Handy–Bessis bounds for the potential 3/r⁸ + 0.1r⁶ (four dimensions, ℓ = 1)

A particle in four dimensions has H = ½p² + V(r), with V = 3/r⁸ + 0.1r⁶ and ħ = m = 1. Its angular momentum is ℓ = 1. Bound the lowest level of this sector, E₀.

Bounds, including derived ones, are rounded outwards (lower ones down, upper ones up). Widths come from the printed numbers.

The reduced radial function u obeys −0.5u″ + Uu = Eu, with U = 3r⁻⁸ + 1.875r⁻² + 0.1r⁶, and vanishes at the origin faster than any power. The lowest state has no node, so μₜ = ∫rᵗu dr are the moments of a positive measure. For a test function h, (H − E)h = R with
  R = −0.5h″ + (0.1r⁶ + 1.875r⁻² + 3r⁻⁸ − E)h.
At E = E₀, ∫Ru dr = 0. Taking h = rᵗ for any integer t gives
  0.1μₜ₊₆ − Eμₜ − 0.125(2t + 3)(2t − 5)μₜ₋₂ + 3μₜ₋₈ = 0
With μ₀ = 1, in terms of E, μ₁, μ₋₁, μ₋₂, μ₋₃, μ₄, μ₋₄, μ₅, μ₆ and μ₇,
  μ₋₈ = (40E − 75μ₋₂ − 4μ₆)/120
  μ₋₉ = (40Eμ₋₁ − 35μ₋₃ − 4μ₅)/120
  μ₋₇ = (40Eμ₁ − 75μ₋₁ − 4μ₇)/120
  μ₋₁₀ = (40Eμ₋₂ − 4μ₄ + 45μ₋₄)/120

Their Hankel matrix must be positive, also when weighted by r. Where that fails, some h has R > 0, which the integral above forbids at E₀. At E = 3,
  h = r² − 8r + 21.84 − 20r⁻¹ + 6r⁻²
  h″ = 2 − 40r⁻³ + 36r⁻⁴
  R = 0.1r⁸ − 0.8r⁷ + 2.184r⁶ − 2r⁵ + 0.6r⁴ − 3r² + 24r − 64.645 + 45r⁻¹ + 22.95r⁻² − 17.5r⁻³ − 6.75r⁻⁴ + 3r⁻⁶ − 24r⁻⁷ + 65.52r⁻⁸ − 60r⁻⁹ + 18r⁻¹⁰
R is positive for r > 0, with minimum 0.048 at r ≈ 1.46. As h > 0 too, the local energy E + R/h exceeds E, and E₀ > 3 (Barta).
At E = 8,
  h = r³ − 11r² + 47r − 97.23 + 101.12r⁻¹ − 51r⁻² + 10r⁻³
  h″ = 6r − 22 + 202.24r⁻³ − 306r⁻⁴ + 120r⁻⁵
  R = 0.1r⁹ − 1.1r⁸ + 4.7r⁷ − 9.723r⁶ + 10.112r⁵ − 5.1r⁴ − 7r³ + 88r² − 377.125r + 768.215 − 720.835r⁻¹ + 225.69375r⁻² + 8.48r⁻³ + 57.375r⁻⁴ − 38.25r⁻⁵ − 33r⁻⁶ + 141r⁻⁷ − 291.69r⁻⁸ + 303.36r⁻⁹ − 153r⁻¹⁰ + 30r⁻¹¹
R is positive for r > 0, with minimum 0.021 at r ≈ 1.08. Here h changes sign at r ≈ 0.899 and 2.31. Kept only where h < 0, so that hR < 0, the test function is a trial state of energy below E, so E₀ < 8.
At E = 5.1,
  h = r⁴ − 10.5r³ + 45.28r² − 104.32r + 141.181 − 116.904r⁻¹ + 58.7r⁻² − 16.5r⁻³ + 2r⁻⁴
  h″ = 12r² − 63r + 90.56 − 233.808r⁻³ + 352.2r⁻⁴ − 198r⁻⁵ + 40r⁻⁶
  R = 0.1r¹⁰ − 1.05r⁹ + 4.528r⁸ − 10.432r⁷ + 14.1181r⁶ − 11.6904r⁵ + 0.77r⁴ + 51.9r³ − 234.853r² + 543.8445r − 680.4031 + 400.6104r⁻¹ − 34.655625r⁻² − 18.141r⁻³ − 73.2375r⁻⁴ + 36.5625r⁻⁵ + 119.59r⁻⁶ − 312.96r⁻⁷ + 423.543r⁻⁸ − 350.712r⁻⁹ + 176.1r⁻¹⁰ − 49.5r⁻¹¹ + 6r⁻¹²
R is positive for r > 0, with minimum 8.4×10⁻⁴ at r ≈ 1.29. Here h changes sign at r ≈ 0.682 and 2.41, so E₀ < 5.1.
The table has the best bounds found as more moments are used, each with an exactly checked h. Diagonalization guides the search for E. The interval's width is relative to the first excitation energy in this sector, E₁ − E₀ ≈ 6.63.

moments | matrix size | E₀ | width | seconds
r⁻⁸ to r⁶ | 8 | ≥ 1.8 | — | 0.04
r⁻⁹ to r⁷ | 9 | ≥ 1.8 | — | 0.06
r⁻¹¹ to r⁹ | 11 | [4.46, 7.3] | 0.43 | 0.1
r⁻¹³ to r¹¹ | 13 | [4.82, 5.05] | 0.035 | 0.1
r⁻¹⁵ to r¹³ | 15 | [4.897, 4.9197] | 0.0034 | 0.2
r⁻¹⁷ to r¹⁵ | 17 | [4.91446, 4.9169] | 3.7×10⁻⁴ | 0.3
r⁻²¹ to r¹⁹ | 21 | [4.914892, 4.914920] | 4.2×10⁻⁶ | 0.5

With moments from r⁻¹³ to r¹¹: without the matrix weighted by r, only E₀ ≥ 3.3 is found.

E₀ is concave in the coefficient of r⁻⁸ in V, with slope ⟨r⁻⁸⟩. The same method gives E₀ ≥ 4.858201 at 2.7 and E₀ ≥ 4.9682 at 3.3. The chords to E₀ ≤ 4.914920 at 3 put ⟨r⁻⁸⟩ in [0.177, 0.190], and diagonalization gives 0.183.

Let E* be the lowest level for ℓ = 2. With test functions h,
  R = −0.5h″ + (0.1r⁶ + 4.375r⁻² + 3r⁻⁸ − E)h
  0.1μₜ₊₆ − Eμₜ − 0.125(2t + 5)(2t − 7)μₜ₋₂ + 3μₜ₋₈ = 0
  μ₋₈ = (40E − 175μ₋₂ − 4μ₆)/120
  μ₋₉ = (40Eμ₋₁ − 135μ₋₃ − 4μ₅)/120
  μ₋₇ = (40Eμ₁ − 175μ₋₁ − 4μ₇)/120
At E = 4.5,
  h = r² − 7.3r + 17.72 − 16r⁻¹ + 5r⁻²
  h″ = 2 − 32r⁻³ + 30r⁻⁴
  R = 0.1r⁸ − 0.73r⁷ + 1.772r⁶ − 1.6r⁵ + 0.5r⁴ − 4.5r² + 32.85r − 76.365 + 40.0625r⁻¹ + 55.025r⁻² − 54r⁻³ + 6.875r⁻⁴ + 3r⁻⁶ − 21.9r⁻⁷ + 53.16r⁻⁸ − 48r⁻⁹ + 15r⁻¹⁰
R is positive for r > 0, with minimum 0.017 at r ≈ 1.54. Also h > 0, so E* > 4.5.
At E = 10,
  h = r³ − 11r² + 47r − 97.25 + 101.13r⁻¹ − 51r⁻² + 10r⁻³
  h″ = 6r − 22 + 202.26r⁻³ − 306r⁻⁴ + 120r⁻⁵
  R = 0.1r⁹ − 1.1r⁸ + 4.7r⁷ − 9.725r⁶ + 10.113r⁵ − 5.1r⁴ − 9r³ + 110r² − 468.625r + 935.375 − 805.675r⁻¹ + 84.53125r⁻² + 241.31375r⁻³ − 70.125r⁻⁴ − 13.25r⁻⁵ − 33r⁻⁶ + 141r⁻⁷ − 291.75r⁻⁸ + 303.39r⁻⁹ − 153r⁻¹⁰ + 30r⁻¹¹
R is positive for r > 0, with minimum 0.025 at r ≈ 1.06. Here h changes sign at r ≈ 0.890 and 2.35, so E* < 10.
Moments from r⁻²¹ to r¹⁹ put E* in [6.158593, 6.158633], and E* − E₀ in [1.243673, 1.243741].